Stark shift of carbamic acid at 120 kV/cm

Treat carbamic acid (SMILES NC(=O)O), with the dihedral O–C–O–H near 0°, as a rigid rotor with principal axes a, b and c, ignoring nuclear spin and any torsion or inversion (whose tunnelling can average away a component of a real dipole). Its calculated dipole (B3LYP/def2-SVPD) is 1.7 D along the a axis, 1.95 D along the b axis and 0.03 D along the c axis. With no angular momentum about the field, a state is a function of the field's direction n = (x, y, z) in the frame (a, b, c). In GHz, with its rounded rotational constants, a coupling of 0.5034 per D·kV/cm and L = −i n×∇ on the unit sphere,

H = 11.6 L_x² + 10.8 L_y² + 5.6 L_z² − 103x − 118y − 2z.

Bound its lowest eigenvalue E, and how well 120 kV/cm orients the dipole. All claims are about this model, not about experiment.

Bounds, including derived ones and any figure marked "at least", are rounded outwards (lower ones down, upper ones up), and the field term's minimum is rounded down. Gaps and percentages come from the printed bounds.

The field term alone gives E ≥ −156.643. To use the kinetic energy, take Barta's bound E ≥ min Hψ/ψ with ψ = exp(k·n). The linear part of this local energy is (16.4k_x − 103)x + (17.2k_y − 118)y + (22.4k_z − 2)z, and the rest is −11.6(n×k)_x² − 10.8(n×k)_y² − 5.6(n×k)_z². Cancelling the linear part, with k ≈ (6.28, 6.86, 0.0893), proves E ≥ −973, worse than before. The better choice k = (1.6, 1.8, 0.03) has

Hψ/ψ ≈ −76.76x − 87.04y − 1.328z − 18.154x² + 32.256xy + 1.037xz − 14.346y² + 1.253yz − 65.232z².

Add 65.38(x² + y² + z² − 1), which is zero, and complete the squares:

47.23(x + 0.3415y + 0.01098z − 0.8127)² + 45.53(y + 0.009871z − 0.668)² + 0.1379(z + 0.417)² − 116.912.

Done in exact fractions, this gives E ≥ −116.92.

From above, k = (2, 2.3, 0.04) has |⟨n⟩| = coth 2|k| − 1/(2|k|) = 0.8359796, with |k| = 3.048213, and energy (0.8359796/3.048213)(8.2·2² + 8.6·2.3² + 11.2·0.04² − 103·2 − 118·2.3 − 2·0.04). Hence E ≤ −109.47.

For a convergent ladder, keep the spherical harmonics up to J, and within the rest replace the field term by its minimum, about −156.643. That lowers H and leaves only shell J + 1 coupled; higher shells lie above 5.6(J + 2)(J + 3) − 156.643. At J = 0 the coupled levels solve E = −103²/[3(−140.2 − E)] − 118²/[3(−139.4 − E)] − 2²/[3(−134.2 − E)], and the bound is the least of all these.

J | lower | Ritz (upper) | gap/|E| | time
0 | −185 | 0 | 168% | 7 ms
1 | −160 | −82 | 71% | 7 ms
2 | −129 | −104 | 23% | 6 ms
3 | −111.6 | −109.0 | 2.4% | 6 ms
4 | −109.99 | −109.84 | 0.14% | 8 ms
5 | −109.9156 | −109.9093 | 0.0057% | 8 ms
6 | −109.91314 | −109.91294 | 0.00018% | 10 ms
7 | −109.91308 | −109.91307 | 9.1×10⁻⁶% | 10 ms

So the exponentials miss E by 6.4% from below and 0.40% from above, and the ladder passes them at J = 3 and J = 4. Second-order perturbation theory, −(103²/16.4 + 118²/17.2 + 2²/22.4)/3 = −486, is too low by at least 370. Harmonic libration about the field, with quanta 41.89 and 59.38, gives half their sum less 156.643, or −106, too high by at least 3.9. Taken alone, the dipole along a gives [−66.311, −66.310], the dipole along b gives [−77.650, −77.649] and the dipole along c gives [−0.059409, −0.059408]; their sum is too low by at least 34.

E is concave in the field, and its slope against the relative field is −√(103² + 118² + 2²)⟨cos⟩, for the angle between dipole and field. At 118.8 and 121.2 kV/cm it is at least −108.6016 and −111.226, against at most −109.913 midway. So (−108.6016 + 109.913)/0.01 ≤ √(103² + 118² + 2²)⟨cos⟩ ≤ (−109.913 + 111.226)/0.01, and for carbamic acid ⟨cos⟩ lies in [0.8371, 0.8383]. The last Ritz state has ⟨n⟩ = (0.555, 0.627, 0.01), uncertified, for a dipole along (0.658, 0.753, 0.013). The next eigenvalue of this H, 16.4 above E without a field, lies in [−63.85508, −63.85497] by the last row's matrices, which is 46.0579 to 46.0582 above it.

Gaps and ratios use the printed bounds unless stated. Intermediate decimals and uncertified values are each rounded from full precision. The comparisons with E use the table's best bounds, which are tighter than the worked exponentials'.